Error bounds on the electric field gradient at N5 in hypoxanthine

Hypoxanthine, C₅H₄N₄O, has the SMILES O=c1[nH]cnc2[nH]cnc12, whose order numbers its heavy atoms. It is held planar, with these (y, z) in Å: O1 (2.23, −1.77), C2 (1.15, −1.22), N3 (−0.06, −2.01), C4 (−1.34, −1.53), N5 (−1.66, −0.27), C6 (−0.56, 0.54), N7 (−0.56, 1.91), C8 (0.76, 2.31), N9 (1.60, 1.30), C10 (0.79, 0.18). Hydrogens lie on the outer bisectors, with N–H = 1.01 Å and C–H = 1.09 Å. Ĥ is the Coulomb Hamiltonian of 8 of its 12 valence π electrons (62 electrons in all are frozen) in 8 orbitals: π₃² π₄² π₅² π₆² of Hartree–Fock (RHF) in 6-31G, and the 4 virtual π combinations closest to the STO-3G space. Its rounded integrals define a finite-basis problem, not the continuum one. Energies are in mEh, with totals counted from E(RHF) = −484.106 Eh. The Fock levels are π₃ −535 (28% on O1), π₄ −438 (29% on N3), π₅ −419 (39% on N7), π₆ −322 (22% on C10), π₇ 163 (37% on C4), π₈ 194 (35% on C2), π₉ 267 (33% on C8) and π₁₀ 396 (27% on C10). Percentages are uncertified weights of orbitals on atoms and, below, of vectors in excitations i → a of the RHF determinant (only the largest are listed).

ψ is the lowest of 1764 ¹A′ states (in Cs), and A is the electric field gradient at N5, Σq(3x² − r²)/r⁵ over all other charges q, about that nucleus (in a.u.). Operators are projected on these states. Enclose ⟨A⟩ in ψ from the means E, a and standard deviations σ, Δ of Ĥ, A in trial states φ: configuration interaction truncated by excitation rank. A sharp floor under the second level may be used. Bounds are rounded outwards. Widths are taken from the printed bounds; other table entries, intermediate steps and diagnostics use unrounded values.

As an exception, ratios quoted in the text come from the printed numbers. Bounds on sin θ and the margin after ± are rounded up, and the worst-case cos θ down.

The one-electron matrix of A has the rounded eigenvalues −2.392, 0.002, 0.003, 0.004, 0.006, 0.007, 0.012, 0.023, and the nuclei and frozen electrons add 2.307. Filling the unrounded ones from either end with 4 pairs gives A₋ = −2.46 ≤ A ≤ A₊ = 2.41. Shell by shell, RHF gives 2.3072 (nuclei and frozen electrons) − 2×0.4184 (π₃) − 2×0.2550 (π₄) − 2×0.1356 (π₅) − 2×0.2014 (π₆) ≈ 0.286. The determinant's Δ² = 2×0.415² (π₃ → π₈) + 2×0.410² (π₃ → π₉) + 2×0.400² (π₃ → π₁₀) + 2×0.324² (π₄ → π₈) + 2×0.320² (π₄ → π₉) + 2×0.314² (π₄ → π₁₀) + … ≈ 1.68², and its σ² = 248² is 5.6% π₃² → π₈², 5.2% π₃ π₄ → π₈ π₁₀ and 4.1% π₆² → π₈². The second ¹A′ level (67% π₆ → π₇), rounded down, is β = 197. A verified Cholesky factorization of Ĥ − β plus a rank-one term proves that only ψ lies below it (this step needs the whole matrix, and is not timed below).

Write ψ = φ cos θ + χ sin θ, with χ ⊥ φ. Any admixture of levels above β adds to the spread of φ's energy, so (Temple, Eckart) tan θ ≤ σ/(β − E), which for CISD is 79.99/(197 + 65.3): at worst, sin θ = 0.292 and cos θ = 0.9564. If B ⪰ 0 has mean b in φ, Cauchy–Schwarz gives ⟨B⟩ ≥ ⟨ψ|B|φ⟩²/b ≥ (b cos θ − Δ sin θ)²/b for a positive bracket (Weinhold). Here a = 0.327 and Δ = 1.489. For B = A + 2.46 the bracket is 2.787×0.9564 − 1.489×0.292 = 2.231, so ⟨A⟩ ≥ −2.46 + 2.231²/2.787 ≈ −0.68. For B = 2.41 − A the bracket is 2.083×0.9564 − 1.489×0.292 = 1.557, so ⟨A⟩ ≤ 2.41 − 1.557²/2.083 ≈ 1.25. Without Δ, the bound a ± (A₊ − A₋) sin θ = 0.327 ± 1.43 is 1.5 times as wide.

The same steps for each trial state, with the milliseconds taken to find it, give:
φ | dimension | ms | E | σ | a | Δ | sin θ ≤ | lower | upper
RHF | 1 | <0.1 | 0.0 | 248 | 0.286 | 1.68 | 0.784 | −2.41 | A₊
CISD | 153 | 1 | −65.3 | 80.0 | 0.327 | 1.49 | 0.292 | −0.68 | 1.25
CISDT | 569 | 16 | −66.0 | 74.8 | 0.335 | 1.49 | 0.274 | −0.60 | 1.20
CISDTQ | 1195 | 160 | −69.3 | 14.9 | 0.338 | 1.46 | 0.0560 | 0.16 | 0.51
CISDTQ5 | 1611 | 380 | −69.4 | 12.4 | 0.338 | 1.46 | 0.0465 | 0.19 | 0.48
CISDTQ56 | 1747 | 470 | −69.4 | 1.39 | 0.338 | 1.46 | 0.00521 | 0.322 | 0.354

The RHF value, 0.2865, is first excluded by CISDTQ56, and that proves that correlation in this space raises ⟨A⟩ by 0.035 to 0.068 a.u. ⟨A⟩ is positive, as CISDTQ is the first to prove. The width at CISDTQ56 is 62% of 0.0516, the distance from RHF's 0.2865 to the uncertified true 0.3381.

Diagonalization (uncertified) gives E₀ = −69.43 and ⟨A⟩ = 0.3381, and locates the slack. For some of the trial states, the table compares the bound on sin θ that an exact E₀ would allow with the true value, and then shows what the error χ is made of and how much it changes ⟨A⟩:
φ | E − E₀ | Eckart's √((E − E₀)/(β − E₀)) | true sin θ | χ | cosine of χ and (A − a)φ | linear term, sin 2θ ⟨χ, Aφ⟩ | ⟨A⟩ − a
CISD | 4.2 | 0.13 | 0.057 | 65% quadruples | 0.076 | 0.013 | 0.011
CISDT | 3.4 | 0.12 | 0.049 | 88% quadruples | 0.026 | 0.0038 | 0.0030
CISDTQ | 0.095 | 0.019 | 0.0066 | 56% 6-fold excitations | 0.024 | 0.00046 | 0.00043
CISDTQ5 | 0.061 | 0.016 | 0.0051 | 96% 6-fold excitations | 0.0034 | 5.0×10⁻⁵ | 3.6×10⁻⁵
CISDTQ56 | 0.00060 | 0.0015 | 0.00044 | 56% 8-fold excitations | 0.0022 | 2.8×10⁻⁶ | 2.6×10⁻⁶

At CISDT, the bound on sin θ is 5.6 times the truth: it allows for an error only 266 above E₀, while the root-mean-square excitation is 1530. For CISDT, (A − a)φ is 93% singles and χ mainly quadruples, and taking the two as parallel overstates the linear term 38-fold.

With CISDTQ56's sin θ ≤ 0.00521, the same quantity at some other places is bounded too:
place | range | RHF | a | Δ | lower | upper
O1 | [−2.44, 4.68] | 0.716 | 0.849 | 2.17 | 0.826 | 0.872
N3 | [−2.23, 1.04] | −0.804 | −0.828 | 1.04 | −0.840 | −0.817
N7 | [−2.34, 0.98] | −0.736 | −0.761 | 1.09 | −0.773 | −0.749
N9 | [−2.5, 2.42] | 0.541 | 0.525 | 1.46 | 0.510 | 0.541

This proves the order N3 < N7 < N5 < N9 < O1.